Ground state of 6 logarithmic charges on the half-line x > −6 beside 2 fixed charges

6 classical unit charges move on the half-line x > −6, with the pair energy −ln|x − x′|. Each also has the energy U(x) = (1/2)x − (3/2) ln|x + 6| − ln|x|, from a uniform field, a charge 3/2 fixed at −6 and a charge 1 fixed at 0. Find the lowest energy E₀, and how many charges lie on each side of 0.

Bounds, including the cost of any other n, are rounded outwards (lower ones down, upper ones up). Gaps come from the printed bounds.

With the order fixed, and the number n of charges left of 0, every term is convex, so the energy lies above its tangent plane and a stationary point is that sector's minimum. Following Stieltjes, let y = Π(x − x_i). The force on x_i from the other mobile charges is y″/(2y′), and must equal U′ = 1/2 − (3/2)/(x + 6) − 1/x. So (x² + 6x)y″ + (−x² − x + 12)y′ vanishes at all 6 zeros of y, and is a multiple of y. The leading power fixes the factor as −6x + λ, with λ still free.

Moving −6xy to the left leaves a tridiagonal eigenvalue problem for λ:
1 ↦ 6x
x ↦ 5x² − x + 12
x² ↦ 4x³ + 36x
x³ ↦ 3x⁴ + 3x³ + 72x²
x⁴ ↦ 2x⁵ + 8x⁴ + 120x³
x⁵ ↦ x⁶ + 15x⁵ + 180x⁴
x⁶ ↦ 24x⁶ + 252x⁵
The leading minors of λ minus this matrix, by the three-term recursion, are
λ
λ² + λ − 72
λ³ + λ² − 252λ
λ⁴ − 2λ³ − 543λ² + 468λ + 20736
λ⁵ − 10λ⁴ − 887λ³ + 4452λ² + 107712λ − 165888
λ⁶ − 25λ⁵ − 1097λ⁴ + 18477λ³ + 236412λ² − 1950048λ − 4976640
λ⁷ − 49λ⁶ − 749λ⁵ + 47325λ⁴ + 16488λ³ − 8745840λ² + 14681088λ + 161243136

The last has 7 real roots. Each gives a y with a different n, as isolating its zeros in interval arithmetic shows, so every sector is covered. Σx and E use the unrounded zeros.
λ | Σx | zeros | n | E, at least
−26.706 | 50.706 | 0.731, 2.399, 4.98, 8.573, 13.478, 20.546 | 0 | −37.4374
−14.299 | 38.299 | −4.735, 1.177, 3.603, 7.143, 12.026, 19.085 | 1 | −43.4480
−3.637 | 27.637 | −5.088, −3.446, 2.156, 5.705, 10.614, 17.695 | 2 | −46.4050
5.844 | 18.156 | −5.261, −4.002, −2.172, 4.116, 9.161, 16.313 | 3 | −46.866272
16.146 | 7.854 | −5.385, −4.36, −2.929, −1.255, 7.2, 14.583 | 4 | −44.9618
28.536 | −4.536 | −5.487, −4.641, −3.475, −2.099, −0.769, 11.935 | 5 | −40.3391
43.115 | −19.115 | −5.57, −4.864, −3.894, −2.737, −1.533, −0.517 | 6 | −32.4477
Each sector attains its E, so −46.866272 ≤ E₀ ≤ −46.866271, with n = 3. Any other n costs at least 0.46 more. For n = 3, y ≈ x⁶ − 18.16x⁵ − 42.89x⁴ + 1120x³ + 2083x² − 13696x − 28121.

Cluster bounds, for comparison. Averaging over all subsets of m charges, E is 30/(m(m − 1)) times the mean energy of a subset in the weaker field tU, with t = (m − 1)/5. The same equation gives a subset's minimum. The last column is the gap per pair, relative to the unit coupling.
m | t | best positions | minimum | factor | lower bound | gap
2 | 1/5 | −4.558, 11.015 | −3.84310 | 15 | −57.647 | 72%
3 | 2/5 | −4.687, 3.654, 14.581 | −10.30783 | 5 | −51.540 | 31%
4 | 3/5 | −5.089, −2.732, 5.412, 14.694 | −19.79634 | 5/2 | −49.491 | 17%
5 | 4/5 | −5.091, −3.175, 3.158, 8.469, 16.45 | −31.94919 | 3/2 | −47.924 | 7.1%